Two-electron density-matrix bounds for doublet RuO⁺, (11e, 9o)

The bond length is set to 1.61 Å. H is the Coulomb Hamiltonian of 11 electrons in the 9 natural orbitals of a ²B₁ CASSCF/def2-TZVP (core potential on Ru) solution, with 6 inner orbitals (4 a₁, 1 b₁, 1 b₂) kept full. This finite model is defined by its integrals in double precision, and its lower bounds say nothing about the continuum.

Orbitals (C2v labels; main atomic weights; outer means beyond the valence shells):
1 (a₁): Ru 4d
2 (b₁): π; O 2p 66%, Ru 4d 33%
3 (a₂): Ru 4dδ
4 (a₁): σ; O 2p 61%, Ru 4d 37%
5 (b₂): π; O 2p 64%, Ru 4d 35%
6 (b₁): π*; Ru 4d 66%, O 2p 33%
7 (b₂): π*; Ru 4d 63%, O 2p 35%
8 (a₁): σ*; Ru 4d 59%, O 2p 31%
9 (a₁): partly outer Ru sσ

The determinant Φ with occupations |222221000⟩ and unpaired spins up lies at −168.5947 hartree. E is H's lowest doublet eigenvalue, in millihartree (mEh) from there, and −E will be called the correlation energy. How closely does each positivity condition bound E, and what does it forbid?

Energy bounds are rounded outwards (lower ones down, upper ones up). The gaps and percentages that follow come from the printed numbers, and are rounded down where marked ≥.

⟨H⟩ is linear in the one- and two-electron density matrices (the moments), so its minimum under conditions that every state obeys is a lower bound, here certified in interval arithmetic. The minimizing moments are called the optimum. With annihilators a, occupations n = a†a and their total N, ⟨B†B⟩ ≥ 0 for any linear combination B of monomials aa (D), a†a† (Q) or a†a (G). For aaa (T1) or a†aa (T2), the three-electron terms cancel in ⟨B†B + BB†⟩ ≥ 0. T2′ is ⟨B†B + CC†⟩ ≥ 0, where C is of type a†aa and B adds single annihilators to it. The moments are averaged over the doublet (Ψ's below, too), and obey the sum rules ⟨S²⟩ = 3/4 and ⟨X(N − 11)⟩ = 0 for X = 1 or a†a. So the 11 electrons form 35/2 singlet and 75/2 triplet pairs, and the 7 holes 15/2 and 27/2. The 498 distinct moments fill blocks of these sizes.
operators | A₁ | A₂ | B₁ | B₂
D, Q, spin 0 | 17 | 8 | 10 | 10
D, Q, spin 1 | 8 | 8 | 10 | 10
G, spin 0 | 25 | 16 | 20 | 20
G, spin 1 | 25 | 16 | 20 | 20
T1, spin 1/2 | 64 | 56 | 60 | 60
T1, spin 3/2 | 16 | 24 | 22 | 22
T2, spin 1/2 | 196 | 169 | 182 | 182
T2, spin 3/2 | 80 | 80 | 82 | 82

H couples Φ by V = 192 mEh to a function with occupations |222201200⟩ that lies Δ = 695 above it, so those two alone reach about Δ/2 − √(V² + Δ²/4) = −50. Full CI (1,512 ²B₁ functions) gives a state Ψ with the leading weights |222221000⟩ 0.848, |222201200⟩ 0.024, |222111110⟩ 0.018, |212212100⟩ 0.017, |212122010⟩ 0.014, |222021020⟩ 0.011 and occupations 1.957, 1.956, 1.955, 1.919, 1.890, 1.044, 0.133, 0.125, 0.022. Another doublet lies only about 41 mEh higher, so an optimum may resemble a mixture of states more than Ψ. Ψ proves E ≤ −179.01 and is numerically exact, so a lower bound's gap to that is its own slack. Among cheaper upper bounds, CISD (105 functions) gives −153, CISDT (447 functions) gives −164.6 and CISDTQ (1,002 functions) gives −176.2, with excitations counted by orbital occupations.

In the ladder, Pauli caps each spin orbital at one electron. An eigenvalue is the least value of a condition's mean square over B with coefficients of norm 1, and the last column has those below −10⁻⁵ of the next two conditions, at each optimum.
conditions | E ≥ | gap | gap over −E | seconds | eigenvalues
D | −8702 | 8522.99 | 4761% | 0.09 | Q −4.4, G −24
D+Pauli | −8312 | 8132.99 | 4543% | 0.1 | Q −1.0, G −8.2
DQ | −1438 | 1258.99 | 703% | 0.2 | G −2.0, T1 −0.49
DG | −264.5 | 85.49 | 48% | 0.2 | Q −0.25, T1 −0.25
DQG | −206.1 | 27.09 | 15% | 0.3 | T1 −0.025, T2 −0.048
DQG+T1 | −201.0 | 21.99 | 12% | 0.7 | T2 −0.023, T2′ −0.035
DQG+T2 | −189.32 | 10.31 | 5.8% | 4.2 | T1 −0.0044, T2′ −0.0089
DQG+T1+T2 | −189.08 | 10.07 | 5.6% | 4.9 | T2′ −0.0089
DQG+T1+T2′ | −182.94 | 3.93 | 2.2% | 5.1 | –

D alone lets orbital 1 [Ru 4d] hold 5.00 electrons, and Pauli closes 4.6% of the D gap.

The D+Pauli optimum violates Q, for example on orbital 3 [Ru 4dδ]. For B = a†₃↑a†₃↓, B†B = (1−n₃↑)(1−n₃↓) = 1 − n₃↑ − n₃↓ + n₃↑n₃↓ has the mean 0.015 in Ψ, but −1.000 in that optimum. In all, Q closes 85% of the D+Pauli gap. Imposing this inequality alone gives E ≥ −8260, or 0.8% of the gain from Q.

The DQ optimum violates G, for example on orbitals 2 [π], 3 [Ru 4dδ] and 6 [π*]. Take B₁ = a†₃↑a₆↑ and B₂ = a†₃↑a₂↑.
rounded mean of | Ψ | DQ
B₁†B₁ = (1−n₃↑)n₆↑ = n₆↑ − n₃↑n₆↑ | 0.012 | 0.079
B₂†B₂ = n₂↑(1−n₃↑) = n₂↑ − n₂↑n₃↑ | 0.022 | −0.027
B₁†B₂ = (1 − n₃↑)a†₆↑a₂↑ | 0.001 | 0.388
The last column's −0.027 for B₂ is already impossible, and the cross term makes it worse. For B = B₁ − B₂, ⟨B†B⟩ = 0.079 − 0.027 − 2×0.388 = −0.724, against 0.032 in Ψ. In all, G closes 98% of the DQ gap. Imposing this 2×2 block alone gains next to nothing. All of G on these 3 orbitals gives E ≥ −1434, or 0.3% of the gain from G.

The DG optimum violates Q, for example on orbitals 2 [π] and 6 [π*]. Take B₁ = a†₆↑a†₆↓ and B₂ = a†₂↑a†₂↓.
rounded mean of | Ψ | DG
B₁†B₁ = (1−n₆↑)(1−n₆↓) = 1 − n₆↑ − n₆↓ + n₆↑n₆↓ | 0.005 | 0.271
B₂†B₂ = (1−n₂↑)(1−n₂↓) = 1 − n₂↑ − n₂↓ + n₂↑n₂↓ | 0.001 | 0.038
B₁†B₂ = a₆↓a₆↑a†₂↑a†₂↓ = a†₂↑a†₂↓a₆↓a₆↑ | −0.001 | −0.197
In the last column the cross term's size exceeds the Cauchy–Schwarz limit √(0.271×0.038) = 0.101. For B = B₁ + 2B₂, ⟨B†B⟩ = 0.271 + 4×0.038 − 4×0.197 = −0.365, against 0.005 in Ψ. In all, Q closes 68% of the DG gap. Imposing this 2×2 block alone gives E ≥ −260.9, or 6.2% of the gain from Q. All of Q on these 2 orbitals gives E ≥ −256.7, or 13% of that gain.

The DQG optimum violates T1, for example on orbitals 5 [π] and 6, 7 [π*]. Take B₁ = a₇↑a₆↑a₅↓ and B₂ = a₇↑a₆↓a₅↑ (braces are anticommutators).
rounded mean of | Ψ | DQG
{B₁†, B₁} = n₅↓n₆↑n₇↑ + (1−n₅↓)(1−n₆↑)(1−n₇↑) = 1 − n₅↓ − n₆↑ − n₇↑ + n₅↓n₆↑ + n₅↓n₇↑ + n₆↑n₇↑ | 0.028 | 0.021
{B₂†, B₂} = n₅↑n₆↓n₇↑ + (1−n₅↑)(1−n₆↓)(1−n₇↑) | 0.008 | 0.001
{B₁†, B₂} = [n₇↑ + (1−n₇↑)]a†₅↓a†₆↑a₆↓a₅↑ = a†₅↓a†₆↑a₆↓a₅↑ | 0.000 | 0.015
In the last column the cross term's size exceeds the Cauchy–Schwarz limit √(0.021×0.001) = 0.005. For B = B₁ − 2B₂, ⟨B†B + BB†⟩ = 0.021 + 4×0.001 − 4×0.015 = −0.035, against 0.060 in Ψ. In all, T1 closes 19% of the DQG gap. Imposing this 2×2 block alone gains next to nothing. All of T1 on these 3 orbitals gains next to nothing.

The DQG optimum violates T2, for example on orbitals 8 [σ*] and 9 [partly outer Ru sσ]. For B = a†₉↓a₉↑a₈↑, {B†, B} = n₈↑n₉↑(1−n₉↓) + (1−n₈↑)(1−n₉↑)n₉↓ = n₉↓ + n₈↑n₉↑ − n₈↑n₉↓ − n₉↑n₉↓ has the mean 0.004 in Ψ, but −0.003 in that optimum. In all, T2 closes 62% of the DQG gap. Imposing this inequality alone gains next to nothing. All of T2 on these 2 orbitals gains next to nothing.

The DQG+T1 optimum violates T2, for example on orbitals 2 [π], 3 [Ru 4dδ], 5 [π], 7 [π*] and 8 [σ*]. Take B₁ = a†₈↓a₈↑a₇↑, B₂ = a†₂↓a₇↑a₂↑, B₃ = a†₃↓a₅↑a₃↑ and B₄ = a†₅↓a₇↑a₅↑, with {B₁†, B₃} = {B₂†, B₃} = 0.
rounded mean of | Ψ | DQG+T1
{B₁†, B₁} = n₇↑n₈↑(1−n₈↓) + (1−n₇↑)(1−n₈↑)n₈↓ = n₈↓ + n₇↑n₈↑ − n₇↑n₈↓ − n₈↑n₈↓ | 0.0241 | 0.0292
{B₂†, B₂} = n₂↑(1−n₂↓)n₇↑ + (1−n₂↑)n₂↓(1−n₇↑) | 0.0235 | 0.0284
{B₃†, B₃} = n₃↑(1−n₃↓)n₅↑ + (1−n₃↑)n₃↓(1−n₅↑) | 0.0067 | 0.0168
{B₄†, B₄} = n₅↑(1−n₅↓)n₇↑ + (1−n₅↑)n₅↓(1−n₇↑) | 0.0035 | 0.0076
{B₁†, B₂} = −[n₇↑ + (1−n₇↑)]a†₂↓a†₈↑a₈↓a₂↑ = −a†₂↓a†₈↑a₈↓a₂↑ | −0.0013 | −0.0057
{B₁†, B₄} = −[n₇↑ + (1−n₇↑)]a†₅↓a†₈↑a₈↓a₅↑ = −a†₅↓a†₈↑a₈↓a₅↑ | −0.0027 | −0.0074
{B₂†, B₄} = [n₇↑ + (1−n₇↑)]a†₂↑a†₅↓a₅↑a₂↓ = a†₂↑a†₅↓a₅↑a₂↓ | −0.0034 | −0.0121
{B₃†, B₄} = −[n₅↑ + (1−n₅↑)]a†₃↑a†₅↓a₇↑a₃↓ = −a†₃↑a†₅↓a₇↑a₃↓ | −0.0008 | −0.0070
For B = B₁ + B₂ + B₃ + 2B₄, the last column gives ⟨B†B + BB†⟩ = 0.0292 + 0.0284 + 0.0168 + 4×0.0076 − 2×0.0057 − 4×0.0074 − 4×0.0121 − 4×0.0070 = −0.0126, against 0.0381 in Ψ. In all, T2 closes 54% of the DQG+T1 gap. Imposing this 4×4 block alone gains next to nothing. All of T2 on these 5 orbitals gains next to nothing.

T2′ closes 61% of the DQG+T1+T2 gap. Its eigenvalue −0.0089 at that optimum belongs to B = 0.77 a₂↑ + 0.23 a†₂↓a₆↓a₆↑ − 0.19 n₆↑a₂↑ − 0.16 n₆↓a₂↑ + 0.13 a†₅↓a₇↓a₆↑ + …

The optima's moments, here and above, are uncertified. In this selection, n with no arrow counts both spins, and S is an orbital's spin.
rounded mean of | Ψ | DQG+T1+T2′ | DQG+T1 | DQG | DQ
n₁ | 1.957 | 1.949 | 1.931 | 1.926 | 1.325
n₂ | 1.956 | 1.952 | 1.940 | 1.939 | 1.331
n₃ | 1.955 | 1.945 | 1.917 | 1.910 | 1.164
n₄ | 1.919 | 1.913 | 1.904 | 1.902 | 1.368
n₅ | 1.890 | 1.884 | 1.873 | 1.866 | 1.472
n₆ | 1.044 | 1.047 | 0.993 | 1.021 | 1.206
n₇ | 0.133 | 0.147 | 0.199 | 0.202 | 1.266
n₈ | 0.125 | 0.139 | 0.205 | 0.189 | 0.934
n₉ | 0.022 | 0.024 | 0.039 | 0.045 | 0.934
a†₇↑a†₇↓a₅↓a₅↑ | −0.158 | −0.160 | −0.177 | −0.181 | −0.042
a†₈↑a†₈↓a₄↓a₄↑ | −0.106 | −0.109 | −0.121 | −0.116 | −0.212
a†₈↑a†₈↓a₃↓a₃↑ | −0.090 | −0.093 | −0.101 | −0.105 | −0.003
S₅·S₇ | −0.031 | −0.029 | −0.026 | −0.024 | −0.005
S₄·S₈ | −0.025 | −0.025 | −0.022 | −0.022 | −0.009

So −182.94 ≤ E ≤ −179.01. CISD provably holds at least 153/206.1 ≥ 74.2% of the correlation energy by DQG, and 153/182.94 ≥ 83.6% by DQG+T1+T2′.